Delsarte–Yudin bounds for 27 axes on ℝP⁸ with the long-range repulsion −r^(3/2)

N = 27 undirected axes in ℝ⁹ act as classical particles. Two at an angle θ have the distance r = sin θ. The energy E sums −r^(3/2) over all 351 pairs, and E₀ is its minimum.

Bounds are rounded outwards (lower ones down, upper ones up). Gaps come from the printed bounds.

With t = cos²θ, a pair has f(t) = −(1 − t)^(3/4). The zonal polynomials of ℝP⁸ are P₁ = (9t − 1)/8, P₂ = (143t² − 66t + 3)/80, P₃ = (221t³ − 195t² + 39t − 1)/64, P₄ = (969t⁴ − 1292t³ + 510t² − 60t + 1)/128, … By the addition theorem, each structure factor S_k = 1 + (2/27) Σ_pairs P_k(t) is a sum of squares. For h = Σ c_k P_k,
E = 364.5 c₀ − 13.5 h(1) + Σ_pairs (f − h) + 13.5 Σ_(k≥1) c_k S_k,
so E₀ ≥ 364.5 c₀ − 13.5 h(1) if h ≤ f and c₁, c₂, … ≥ 0.

Where should h touch f? The uniform moments are ⟨t^j⟩ = 1/9, 1/33, … If S₁ to S_m vanished, a particle's 26 partners would have Σ t^j = 27⟨t^j⟩ − 1 = 2, −2/11, … up to j = m. Rule m, the Gauss or Radau quadrature for these sums, puts w partners at each root t of a polynomial. As f's derivatives are nonnegative, its Hermite interpolant there is an h ≤ f. Each has c_k ≥ 0, and proves E₀ ≥ 13.5 Σ w f. The last column is the rule's own 1 + Σ w P_(m+1)(t), which no real configuration can make negative. All entries are calculated from the unrounded t and w.
m | polynomial | t (w) | f(t) | lower bound | S_(m+1)
1 | 13t − 1 | 1/13 (26) | −0.9417 | −330.5488 | 0.60
At m = 2, the rule has a root outside (0, 1). Rule 1 has S₃ = 1.4, S₄ = 0.77, S₅ = 1.1, S₆ = 0.97, S₇ = 0.99, and nothing negative up to k = 12, so by duality those degrees add nothing.

The tangent at t = 0.08 is, to 6 decimals,
h = −0.939379 + 0.765798(t − 0.08)
= −1.000643 + 0.765798t
= −0.915554 + 0.680709 P₁.
Here f − h = (t − 0.08)² f⁽²⁾(ξ)/2 ≥ 0, h(1) = −0.234845 and E₀ ≥ −330.550.

The best of 1000 numerical descents has, numerically, 7 kinds of site, with t from 0.003 to 0.146. Its verified energy gives −330.5488 ≤ E₀ ≤ −330.5160. Random positions average −320.525, so the correlation energy (the amount that the upper bound saves) is 9.991. Relative to the correlation energy, the gap is 0.33% at degree 1.

Of the remaining gap of 0.0328, Σ (f − h) supplies 99.3% (all shares are uncertified, and from unrounded values). Here the trial's pairs are assigned to the relaxed optimum's nearest shell in t:
r | partners, relaxed | partners, trial | share of gap
0.961 | 26.0 | 26 | 99.3%
The S_k supply 0.7%. Forbidding P_k at degree 1 adds the last column to the relative gap. A 0 means zero within the solvers' tolerance.
k | c_k | relaxed S_k | trial S_k | share of gap | loss
1 | 0.680 | 0 | 2.5×10⁻⁵ | 0.7% | 205%

No slack term can exceed the gap, so a ground state has every r ≥ 0.65 (by interval bounds on the last f − h; the trial's least is 0.924) and S₁ ≤ 0.0328/(13.5c₁) ≤ 0.0036.